The band edge of a layered potential

(a) A particle on the line has H = −d²/dx² + V (ħ²/2m = 1). V is periodic, and each period has layers of widths w = (1/2, 1/2, 1/2) and heights h = (0, 10, 1). Enclose the bottom E₀ of the spectrum.
(b) As in (a), with h = (0, 16, 1).

Bounds are rounded outwards (lower ones down, upper ones up), the free gap is rounded down, and the rank-one test's sum is rounded up. Percentages come from the rounded numbers as printed.

(a) The bottom belongs to a periodic function, and H ≥ V + W′ − W² for any W. The mean of V is μ = (5 + 1/2)/(3/2) = 11/3, an upper bound. With W′ = μ − V, W passes the interfaces at 0, 11/6, −4/3, 0 plus a constant, so centring it gives E₀ ≥ 11/3 − (19/12)² = 167/144 > 1.1597.

On one period −d²/dx² ≥ Δ(1 − |1⟩⟨1|), with Δ ≤ 4π²/(Σw)², the free gap, and |1⟩ the normalized constant. By Cauchy–Schwarz, H ≥ E if E < Δ and Σw/(h + Δ − E) ≤ Σw/Δ. Here 16π²/9 > 17 = Δ, and E = 8/3 passes the rank-one test: 3/86 + 3/146 + 3/92 ≤ 0.08805 ≤ 3/34. So E₀ ≥ 8/3 > 2.6666.

For an upper bound let g be periodic with mean zero and g″ = V − μ, so that ∫Vg = −∫g′². At depth t in each layer, the first-order correction is
  g = 19/72 + t/6 − 11t²/6: ∫g′² = 91/216, ∫g² = 313/17280
  g = −1/9 − 5t/3 + 19t²/6: ∫g′² = 91/216, ∫g² = 211/5760
  g = −11/72 + 3t/2 − 4t²/3: ∫g′² = 91/216, ∫g² = 79/5760
In all ∫g′² = 91/72, ∫g² = 1183/17280 and ∫(V − μ)g² = 209/1620. So 1 + (4/5)g gives E₀ ≤ 11/3 + (−91/75 + 836/10125)/(3/2 + 1183/27000) < 2.9343.

So 2.6666 ≤ E₀ ≤ 2.9343, a gap of 36% of the depth below V's mean (0.739). Numerically (uncertified) E₀ ≈ 2.92724. On the same scale the lower bounds 1.1597 and 2.6666 miss it by 239% and 35%, and the upper bounds 3.6667 and 2.9343 by 100% and 0.96%.

(b) The mean of V is μ = (8 + 1/2)/(3/2) = 17/3, an upper bound. With W′ = μ − V, W passes the interfaces at 0, 17/6, −7/3, 0 plus a constant, so centring it gives E₀ ≥ 17/3 − (31/12)² = −145/144 > −1.007, no better than min V.

Here 16π²/9 > 17 = Δ, and E = 17/5 passes the rank-one test: 5/136 + 5/296 + 5/146 ≤ 0.08791 ≤ 3/34. So E₀ ≥ 17/5 = 3.4.

At depth t in each layer, the first-order correction is
  g = 31/72 + t/6 − 17t²/6: ∫g′² = 241/216, ∫g² = 787/17280
  g = −7/36 − 8t/3 + 31t²/6: ∫g′² = 241/216, ∫g² = 187/1920
  g = −17/72 + 5t/2 − 7t²/3: ∫g′² = 241/216, ∫g² = 221/5760
In all ∫g′² = 241/72, ∫g² = 3133/17280 and ∫(V − μ)g² = 3689/6480. So 1 + (3/4)g gives E₀ ≤ 17/3 + (−1205/384 + 3689/11520)/(3/2 + 3133/30720) < 3.908.

So 3.400 ≤ E₀ ≤ 3.908, a gap of 29% of the depth below V's mean (1.77). Numerically (uncertified) E₀ ≈ 3.8972. On the same scale the lower bounds −1.007 and 3.400 miss it by 277% and 28%, and the upper bounds 5.667 and 3.908 by 100% and 0.61%.